Binary alloy on the lattice of corner-sharing octahedra, with V₁, V₂, V₂′ and W

The infinite lattice of corner-sharing octahedra consists of the integer points (x, y, z) with exactly one odd coordinate, with metric R² = x² + y² + z². Each site has an occupation n = 0 or 1, and H = Σ V nᵢnⱼ + Σ W nᵢnⱼnₖ, counting each pair once, with couplings labelled by symmetry class. A solute atom has n = 1, and a host atom n = 0. W acts on every image of the equilateral triangle (1,0,0), (0,1,0), (0,0,1) (8/3 per site).

class | R² | example | pairs per site
1 | 2 | (1,0,0) to (0,1,0) | 4
2 | 4 | (0,1,0) to (2,1,0), ends share 2 class-1 neighbours | 2
2′ | 4 | (−1,0,0) to (1,0,0), ends share 4 class-1 neighbours | 1

Bound the least energy per site E₀ at each concentration θ from 0 to 1, for (V₁, V₂, V₂′, W) = (5, 3, −2, −1), (10, −9, 4, −3), (6, 4, 4, 1), (5, 2, 3, −1) and (20, 15, 7, −4).

With spatial averages θ = ⟨n⟩, P = ⟨nᵢnⱼ⟩ and T = ⟨nᵢnⱼnₖ⟩, the energy per site is E = 4V₁P₁ + 2V₂P₂ + V₂′P₂′ + (8/3)WT. An inequality that holds in every state of a small cluster can be averaged over all the cluster's symmetry images. That makes it a linear constraint on these moments in any configuration, periodic or not. Below, a, b, c, … are the values on a cluster's sites, in order, and brackets give the classes of their pairs. Coexisting domains of two structures attain the chord between their points (θ, E). Kanamori's method proves a chord to be E₀ by writing E minus the chord as a sum of nonnegative terms.

For (5, 3, −2, −1), E = 20P₁ + 6P₂ − 2P₂′ − (8/3)T. A search of periodic cells suggests these structures, with moments (θ, P₁, P₂, P₂′, T):
I: the pure host; (0, 0, 0, 0, 0); E = 0
II: solute atoms only at (2,1,0), (2,3,0), (0,0,1), (1,2,2), (3,2,2), (0,0,3), with periods (4,0,0), (0,4,0), (0,0,4) (24-site cell, space group Pm-3n); (1/4, 0, 0, 1/4, 0); E = −1/2
III: solute atoms only where 2x + z ≡ 0 mod 4 (6-site cell, space group P4₂/mmc); (1/3, 0, 1/6, 1/3, 0); E = 1/3
IV: solute atoms only at (0,1,0), (1,2,0), (0,3,0), (0,0,1), (1,2,2), (0,0,3), with periods (2,0,2), (2,0,−2), (0,4,0) (12-site cell, space group P4₂/mcm); (1/2, 1/6, 1/6, 1/2, 0); E = 10/3
V: host atoms only at (2,1,0), (2,3,0), (0,0,1), (1,2,2), (3,2,2), (0,0,3), with periods (4,0,0), (0,4,0), (0,0,4) (24-site cell, space group Pm-3n); (3/4, 1/2, 1/2, 3/4, 1/4); E = 65/6
VI: the pure solute; (1, 1, 1, 1, 1); E = 64/3

On the pair a (−1,0,0), b (1,0,0) [in class 2′], L₁ = ⟨b(1−a)⟩ = θ − P₂′ ≥ 0.
On the equilateral triangle a (1,0,0), b (0,1,0), c (0,0,1) [all pairs in class 1; abc in T], ⟨ab(1−c) + ac(1−b) + bc(1−a)⟩ = 3P₁ − 3T, so L₂ = P₁ − T ≥ 0.
Chord I–II is exact, as E + 2θ = 2L₁ + (8/3)L₂ + (52/3)P₁ + 6P₂ ≥ 0.
On the square a (1,0,0), b (0,1,0), c (2,1,0), d (1,2,0) [ab, ac, bd, cd in class 1; ad, bc in 2], the integer N = a+b+c+d has ⟨N⟩ = 4θ and ⟨N²⟩ = 4θ + 8P₁ + 4P₂, so (N−1)(N−2) ≥ 0 gives L₃ = 1 − 4θ + 4P₁ + 2P₂ ≥ 0.
Chord II–III is exact, as E − (10θ − 3) = 2L₁ + (8/3)L₂ + 3L₃ + (16/3)P₁ ≥ 0.
On the sites of L₂, L₄ = ⟨(1−a)(1−b)(1−c)⟩ = 1 − 3θ + 3P₁ − T ≥ 0.
Chord III–IV is exact, as E − (18θ − 17/3) = 2L₁ + 3L₃ + (8/3)L₄ ≥ 0.
On the sites of L₃, N = a+b+c+d has ⟨N⟩ = 4θ and ⟨N²⟩ = 4θ + 8P₁ + 4P₂, so (N−2)(N−3) ≥ 0 gives L₅ = 3 − 8θ + 4P₁ + 2P₂ ≥ 0.
Chord IV–V is exact, as E − (30θ − 35/3) = 2L₁ + (8/3)L₄ + 3L₅ ≥ 0.
On (0,1,0), (2,1,0) [in class 2], L₆ = ⟨(1−a)(1−b)⟩ = 1 − 2θ + P₂ ≥ 0.
On (1,0,0), (0,1,0) [in class 1], L₇ = ⟨(1−a)(1−b)⟩ = 1 − 2θ + P₁ ≥ 0.
Chord V–VI is exact, as E − (42θ − 62/3) = 2L₁ + (8/3)L₄ + 6L₆ + 12L₇ ≥ 0.

The formation energies E − (64/3)θ are −35/6 (II), −61/9 (III), −22/3 (IV) and −31/6 (V). A linear program at fixed θ also bounds E₀, starting from the range that the one-site moment leaves each term alone (Fréchet's inequalities). The table gives its bound at the θ of II, III, IV and V as larger clusters are admitted, and the worst gap there, relative to the 7/3 by which IV beats a random arrangement with the same θ, which has E = 17/3.

θ | 1/4 | 1/3 | 1/2 | 3/4 | gap
each term alone (Fréchet) | −7/6 | −14/9 | −7/3 | 19/2 | 243%
plus L on ≤ 3 sites | −1/2 | −2/3 | 7/3 | 65/6 | 43%
plus L on ≤ 4 sites | −1/2 | 1/3 | 10/3 | 65/6 | 0

For (10, −9, 4, −3), E = 40P₁ − 18P₂ + 4P₂′ − 8T. The candidates are:
I: θ = 0, E = 0
VII: solute atoms only where z ≡ 1 mod 4 (6-site cell, space group P4/mmm); (1/6, 0, 1/6, 0, 0); E = −3
VIII: solute atoms only where z ≡ 1 mod 2 (3-site cell, space group P4/mmm); (1/3, 0, 1/3, 1/3, 0); E = −14/3
IX: solute atoms only at (0,1,0), (0,0,1), (0,1,2), with periods (2,0,0), (0,2,0), (0,0,4) (6-site cell, space group Pmmm); (1/2, 1/6, 1/2, 1/3, 0); E = −1
X: host atoms only where y ≡ 1 mod 2 (3-site cell, space group P4/mmm); (2/3, 1/3, 2/3, 2/3, 0); E = 4
XI: host atoms only where z ≡ 1 mod 4 (6-site cell, space group P4/mmm); (5/6, 2/3, 5/6, 2/3, 1/2); E = 31/3
VI: θ = 1, E = 18

On the sites of L₆, L₈ = ⟨b(1−a)⟩ = θ − P₂ ≥ 0.
Chord I–VII is exact, as E + 18θ = 8L₂ + 18L₈ + 32P₁ + 4P₂′ ≥ 0.
On the regular octahedron a (0,0,−1), b (0,−1,0), c (−1,0,0), d (1,0,0), e (0,1,0), f (0,0,1) [ab, ac, ad, ae, bc, bd, bf, ce, cf, de, df, ef in 1; af, be, cd in 2′], N = a+b+c+d+e+f has ⟨N⟩ = 6θ and ⟨N²⟩ = 6θ + 24P₁ + 6P₂′, so (N−1)(N−2) ≥ 0 gives L₉ = 1 − 6θ + 12P₁ + 3P₂′ ≥ 0.
Chord VII–VIII is exact, as E − (−10θ − 4/3) = 8L₂ + 18L₈ + (4/3)L₉ + 16P₁ ≥ 0.
On the sites of L₉, N = a+b+c+d+e+f has ⟨N⟩ = 6θ and ⟨N²⟩ = 6θ + 24P₁ + 6P₂′, so (N−2)(N−3) ≥ 0 gives L₁₀ = 1 − 4θ + 4P₁ + P₂′ ≥ 0.
Chord VIII–IX is exact, as E − (22θ − 12) = 8L₄ + 18L₈ + 4L₁₀ ≥ 0.
On the sites of L₉, N = a+b+c+d+e+f has ⟨N⟩ = 6θ and ⟨N²⟩ = 6θ + 24P₁ + 6P₂′, so (N−3)(N−4) ≥ 0 gives L₁₁ = 2 − 6θ + 4P₁ + P₂′ ≥ 0.
Chord IX–X is exact, as E − (30θ − 16) = 8L₄ + 18L₈ + 4L₁₁ ≥ 0.
On the sites of L₉, N = a+b+c+d+e+f has ⟨N⟩ = 6θ and ⟨N²⟩ = 6θ + 24P₁ + 6P₂′, so (N−4)(N−5) ≥ 0 gives L₁₂ = 10 − 24θ + 12P₁ + 3P₂′ ≥ 0.
Chord X–XI is exact, as E − (38θ − 64/3) = 8L₄ + 18L₈ + (4/3)L₁₂ ≥ 0.
On the sites of L₁, L₁₃ = ⟨(1−a)(1−b)⟩ = 1 − 2θ + P₂′ ≥ 0.
Chord XI–VI is exact, as E − (46θ − 28) = 8L₄ + 16L₇ + 18L₈ + 4L₁₃ ≥ 0.
The formation energies E − 18θ are −6 (VII), −32/3 (VIII), −10 (IX), −8 (X) and −14/3 (XI).

For (6, 4, 4, 1), E = 24P₁ + 8P₂ + 4P₂′ + (8/3)T. The candidates are:
I: θ = 0, E = 0
XII: solute atoms only at (0,0,1), with periods (2,2,0), (2,0,2), (0,2,2) (6-site cell, space group I4/mmm); (1/6, 0, 0, 0, 0); E = 0
XIII: solute atoms only at (0,0,−1), (2,1,0), (0,3,0), (0,0,1), (1,2,2), (3,2,2), with periods (4,0,0), (2,4,0), (2,0,4) (24-site cell, space group I4/mcm); (1/4, 0, 0, 1/6, 0); E = 2/3
XIV: solute atoms only at (0,0,1), (1,0,2), with periods (2,2,0), (2,0,2), (0,2,2) (6-site cell, space group Imma); (1/3, 1/12, 0, 0, 0); E = 2
XV: solute atoms only where x + y − z ≡ 1 mod 4 (6-site cell, space group R-3m); (1/2, 1/4, 0, 0, 1/8); E = 19/3
XVI: host atoms only where 2x + z ≡ 0 mod 4 (6-site cell, space group P4₂/mmc); (2/3, 1/3, 1/2, 2/3, 0); E = 44/3
XVII: host atoms only at (0,0,−1), (2,1,0), (0,3,0), (0,0,1), (1,2,2), (3,2,2), with periods (4,0,0), (2,4,0), (2,0,4) (24-site cell, space group I4/mcm); (3/4, 1/2, 1/2, 2/3, 1/4); E = 58/3
XVIII: host atoms only at (1,0,0), with periods (2,2,0), (2,0,2), (0,2,2) (6-site cell, space group I4/mmm); (5/6, 2/3, 2/3, 2/3, 1/2); E = 76/3
VI: θ = 1, E = 116/3

Chord I–XII is exact, as E = 24P₁ + 8P₂ + 4P₂′ + (8/3)T ≥ 0.
Chord XII–XIII is exact, as E − (8θ − 4/3) = (4/3)L₉ + 8P₁ + 8P₂ + (8/3)T ≥ 0.
Chord XIII–XIV is exact, as E − (16θ − 10/3) = 2L₃ + (4/3)L₉ + 4P₂ + (8/3)T ≥ 0.
On a (0,−1,0), b (−1,0,0), c (1,0,0), d (0,1,0), e (0,0,1), add these lines, whose means follow the arrows:
  e → θ
  −(ae + be + ce + de) → −4P₁
  ad + bc → 2P₂′
  abe + ace + bde + cde → 4T
Over 2⁵ states the least sum is 0, so L₁₄ = θ − 4P₁ + 2P₂′ + 4T ≥ 0.
Chord XIV–XV is exact, as E − (26θ − 20/3) = 4L₃ + (8/3)L₁₀ + (2/3)L₁₄ ≥ 0.
On the regular octahedron a (0,0,−1), b (0,−1,0), c (−1,0,0), d (1,0,0), e (0,1,0), f (0,0,1), add:
  −(ab + ac + ad + ae + bc + bd + bf + ce + cf + de + df + ef) → −12P₁
  af + be + cd → 3P₂′
  abc + abd + ace + ade + bcf + bdf + cef + def → 8T
Over 2⁶ states the least sum is −2, so L₁₅ = 2 − 12P₁ + 3P₂′ + 8T ≥ 0.
Chord XV–XVI is exact, as E − (50θ − 56/3) = 4L₅ + 3L₁₁ + (1/3)L₁₅ ≥ 0.
Chord XVI–XVII is exact, as E − (56θ − 68/3) = 4L₅ + L₁₂ + (1/3)L₁₅ ≥ 0.
Chord XVII–XVIII is exact, as E − (72θ − 104/3) = 8L₆ + 16L₇ + L₁₂ + (1/3)L₁₅ ≥ 0.
On the sites of L₂, ⟨a(1−b)(1−c) + b(1−a)(1−c) + c(1−a)(1−b)⟩ = 3θ − 6P₁ + 3T, so L₁₆ = θ − 2P₁ + T ≥ 0.
Chord XVIII–VI is exact, as E − (80θ − 124/3) = 8L₆ + (88/3)L₇ + 4L₁₃ + (8/3)L₁₆ ≥ 0.
The formation energies E − (116/3)θ are −58/9 (XII), −9 (XIII), −98/9 (XIV), −13 (XV), −100/9 (XVI), −29/3 (XVII) and −62/9 (XVIII).

For (5, 2, 3, −1), E = 20P₁ + 4P₂ + 3P₂′ − (8/3)T. The candidates are:
I: θ = 0, E = 0
XII: θ = 1/6, E = 0
XIII: θ = 1/4, E = 1/2
III: θ = 1/3, E = 5/3
XV: θ = 1/2, E = 14/3
XIX: host atoms only at (0,1,0), (1,0,2), with periods (2,2,0), (2,0,2), (0,2,2) (6-site cell, space group Imma); (2/3, 5/12, 1/3, 1/3, 1/4); E = 10
XVIII: θ = 5/6, E = 50/3
VI: θ = 1, E = 73/3

Chord I–XII is exact, as E = (8/3)L₂ + (52/3)P₁ + 4P₂ + 3P₂′ ≥ 0.
Chord XII–XIII is exact, as E − (6θ − 1) = (8/3)L₂ + L₉ + (16/3)P₁ + 4P₂ ≥ 0.
On the sites of L₁₅, add:
  −(a + b + c + d + e + f) → −6θ
  ab + ac + ad + ae + bc + bd + bf + ce + cf + de + df + ef → 12P₁
  af + be + cd → 3P₂′
  −(abc + abd + ace + ade + bcf + bdf + cef + def) → −8T
Over 2⁶ states the least sum is −1, so L₁₇ = 1 − 6θ + 12P₁ + 3P₂′ − 8T ≥ 0.
Chord XIII–III is exact, as E − (14θ − 3) = 2L₃ + (2/3)L₉ + (1/3)L₁₇ ≥ 0.
Chord III–XV is exact, as E − (18θ − 13/3) = 2L₃ + 2L₁₀ + (1/3)L₁₇ ≥ 0.
On the sites of L₁₄, add:
  −e − 2(a + b + c + d) → −9θ
  ab + ac + ae + bd + be + cd + ce + de → 8P₁
  ad + bc → 2P₂′
  −(abe + ace + bde + cde) → −4T
Over 2⁵ states the least sum is −3, so L₁₈ = 3 − 9θ + 8P₁ + 2P₂′ − 4T ≥ 0.
Chord XV–XIX is exact, as E − (32θ − 34/3) = 2L₅ + (5/3)L₁₁ + (2/3)L₁₈ ≥ 0.
Chord XIX–XVIII is exact, as E − (40θ − 50/3) = (32/3)L₄ + 4L₆ + L₁₅ ≥ 0.
Chord XVIII–VI is exact, as E − (46θ − 65/3) = (8/3)L₄ + 4L₆ + 12L₇ + 3L₁₃ ≥ 0.
The formation energies E − (73/3)θ are −73/18 (XII), −67/12 (XIII), −58/9 (III), −15/2 (XV), −56/9 (XIX) and −65/18 (XVIII).

For (20, 15, 7, −4), E = 80P₁ + 30P₂ + 7P₂′ − (32/3)T. The candidates are:
I: θ = 0, E = 0
XII: θ = 1/6, E = 0
XIII: θ = 1/4, E = 7/6
XIV: θ = 1/3, E = 20/3
XV: θ = 1/2, E = 56/3
XIX: θ = 2/3, E = 43
XVII: θ = 3/4, E = 57
XVIII: θ = 5/6, E = 218/3
VI: θ = 1, E = 319/3

Chord I–XII is exact, as E = (32/3)L₂ + (208/3)P₁ + 30P₂ + 7P₂′ ≥ 0.
Chord XII–XIII is exact, as E − (14θ − 7/3) = (32/3)L₂ + (7/3)L₉ + (124/3)P₁ + 30P₂ ≥ 0.
Chord XIII–XIV is exact, as E − (66θ − 46/3) = 13L₃ + L₉ + (4/3)L₁₇ + 4P₂ ≥ 0.
Chord XIV–XV is exact, as E − (72θ − 52/3) = 15L₃ + L₁₀ + (4/3)L₁₇ + 2P₂′ ≥ 0.
Chord XV–XIX is exact, as E − (146θ − 163/3) = 13L₅ + 4L₆ + (5/3)L₁₁ + (8/3)L₁₈ ≥ 0.
Chord XIX–XVII is exact, as E − (168θ − 69) = (88/3)L₄ + 5L₅ + 20L₆ + (7/3)L₁₅ ≥ 0.
Chord XVII–XVIII is exact, as E − (188θ − 84) = (88/3)L₄ + 30L₆ + 20L₇ + (7/3)L₁₅ ≥ 0.
Chord XVIII–VI is exact, as E − (202θ − 287/3) = (32/3)L₄ + 30L₆ + 48L₇ + 7L₁₃ ≥ 0.
The formation energies E − (319/3)θ are −319/18 (XII), −305/12 (XIII), −259/9 (XIV), −69/2 (XV), −251/9 (XIX), −91/4 (XVII) and −287/18 (XVIII).

The searches whose results were kept took 1 s.